Temple's bound with a proved gap for a 14-site piece of the square lattice in the Hubbard model

The sites, with one orbital each, lie on a square grid:

         1
 2   3   4   5   6   7   8   9
10  11  12              13  14

The 16 nearest-neighbour bonds are 2–3–…–9, 10–11–12, 13–14, 1–4, 2–10, 3–11, 4–12, 8–13 and 9–14. The Hamiltonian is H = −t Σ hᵢⱼ + U Σ nᵢ↑nᵢ↓, where hᵢⱼ = Σσ (c†ᵢσ cⱼσ + h.c.) hops along a bond. Here t = 1 and U = 8, so energies are in units of t.

With four electrons and total spin 0, this finite lattice model has 3,185 multiplets, with energies E₀ ≤ E₁ ≤ …. We bound E₀ from both sides, using only products of the Hamiltonian with vectors.

Bounds are rounded outwards: lower ones (including Temple's ρ) down, and upper ones (the mean energies) up. Differences and percentages come from the printed numbers.

Temple's inequality says that a state with mean energy m and variance σ² gives E₀ ≥ m − σ²/(ρ − m), provided that m < ρ ≤ E₁. It follows from ⟨(H − E₀)(H − ρ)⟩ ≥ 0. A Ritz value for E₁ is an upper bound, so it can't serve as ρ. But the repulsion is positive, so no level Eⱼ falls as U grows, and at U = 0 all are known. The one-electron levels are ±2.5712, ±2.1880, ±1.6402, ±1.1864, ±0.6059, ±0.3693 and 0 (twice). Listing their occupations from the lowest up, the free singlets begin:

level | occupations | energy
E₀ | 22 | −9.5184
E₁ | 211 | −8.9706
E₂ | 121 | −8.5874
E₃ | 2101 | −8.5168
E₄ | 202 | −8.4228
E₅ | 1201 | −8.1336

The free E₁ gives ρ = −8.971, but at U = 8 the best trial state has m = −8.4564538, which is above it. So start from E₅ ≥ −8.134 and raise U in steps, with the start and the steps planned from the numerical low spectrum up to the final U. Eⱼ ≥ x means that at most j levels lie below x, so finding i of them in a window under x leaves at most j − i below the window, there and at all larger U. Residuals verify each value to 10⁻⁴ (0.03 s in all, without the planning).

U | known | eigenvalues found below that | conclusion
0.7 | E₅ ≥ −8.134 | −8.1502 | E₄ ≥ −8.151
1.35 | E₄ ≥ −8.151 | −8.1584, −8.1911 | E₂ ≥ −8.192
4.7 | E₂ ≥ −8.192 | −8.1980 | E₁ ≥ −8.199

So ρ = −8.199 is valid at U = 8, whereas such a chain from E₃ or E₄ is estimated to end near −8.54 or −8.51. The trial states are Lanczos vectors grown from the free ground singlet, which has Σ⟨nᵢ↑nᵢ↓⟩ = 0.0012 + 0.0072 + 0.0465 + 0.0511 + 0.0035 + 0.0025 + 0.0140 + 0.0909 + 2×0.0343 + 0.0063 + 0.0335 + 0.0152 + 0.0239 = 0.3644, and so m ≈ −9.5184 + 8×0.3644. The tridiagonal matrix begins with −6.60, 4.21, 11.10, 3.00, 4.54 on its diagonal and 4.35, 5.01, 8.61, 4.67 beside it. Lehmann's bound is Temple's for the vector of the same Krylov space that makes it highest. Widths are shares of the 1.85 that m gains in all.

Lanczos steps | m ≥ E₀ | σ² | ρ − m | Temple | width | Lehmann | width
0 | −6.603 | 18.9 | −1.596 | no bound | – | no bound | –
1 | −8.137 | 2.77 | −0.062 | no bound | – | no bound | –
2 | −8.292 | 0.642 | 0.093 | −15.2 | 373% | −14.1 | 314%
3 | −8.380 | 0.257 | 0.181 | −9.80 | 77% | −9.38 | 54%
4 | −8.406 | 0.1273 | 0.207 | −9.03 | 34% | −8.77 | 20%
6 | −8.436 | 0.0387 | 0.237 | −8.60 | 8.9% | −8.515 | 4.3%
8 | −8.446 | 0.0255 | 0.247 | −8.55 | 5.6% | −8.478 | 1.7%
10 | −8.4528 | 0.0110 | 0.2538 | −8.497 | 2.4% | −8.466 | 0.71%
12 | −8.4553 | 0.00333 | 0.2563 | −8.469 | 0.74% | −8.4601 | 0.26%
15 | −8.4562 | 0.000737 | 0.2572 | −8.4591 | 0.16% | −8.4573 | 0.059%
20 | −8.456446 | 0.000033 | 0.257446 | −8.45658 | 0.0072% | −8.456507 | 0.0033%
25 | −8.4564538 | 0.0000014 | 0.2574538 | −8.456460 | 0.00034% | −8.456457 | 0.00017%

Taking E₀ ≈ −8.4564538, after six steps the upper bound is off by 0.020 and Temple's by 0.14. The inequality allows the admixed states to sit at ρ, 0.257 above E₀, while their typical excitation energy σ²/(m − E₀) is 0.0387/0.020 ≈ 1.9. The numerical E₁ ≈ −7.995 in place of ρ would narrow Temple's last bracket by a factor of 1.79. Temple's last bound is −8.456460, and Lehmann's best gives −8.456457 ≤ E₀ ≤ −8.4564538. This singlet is nondegenerate, with the next at least 0.2574538 higher.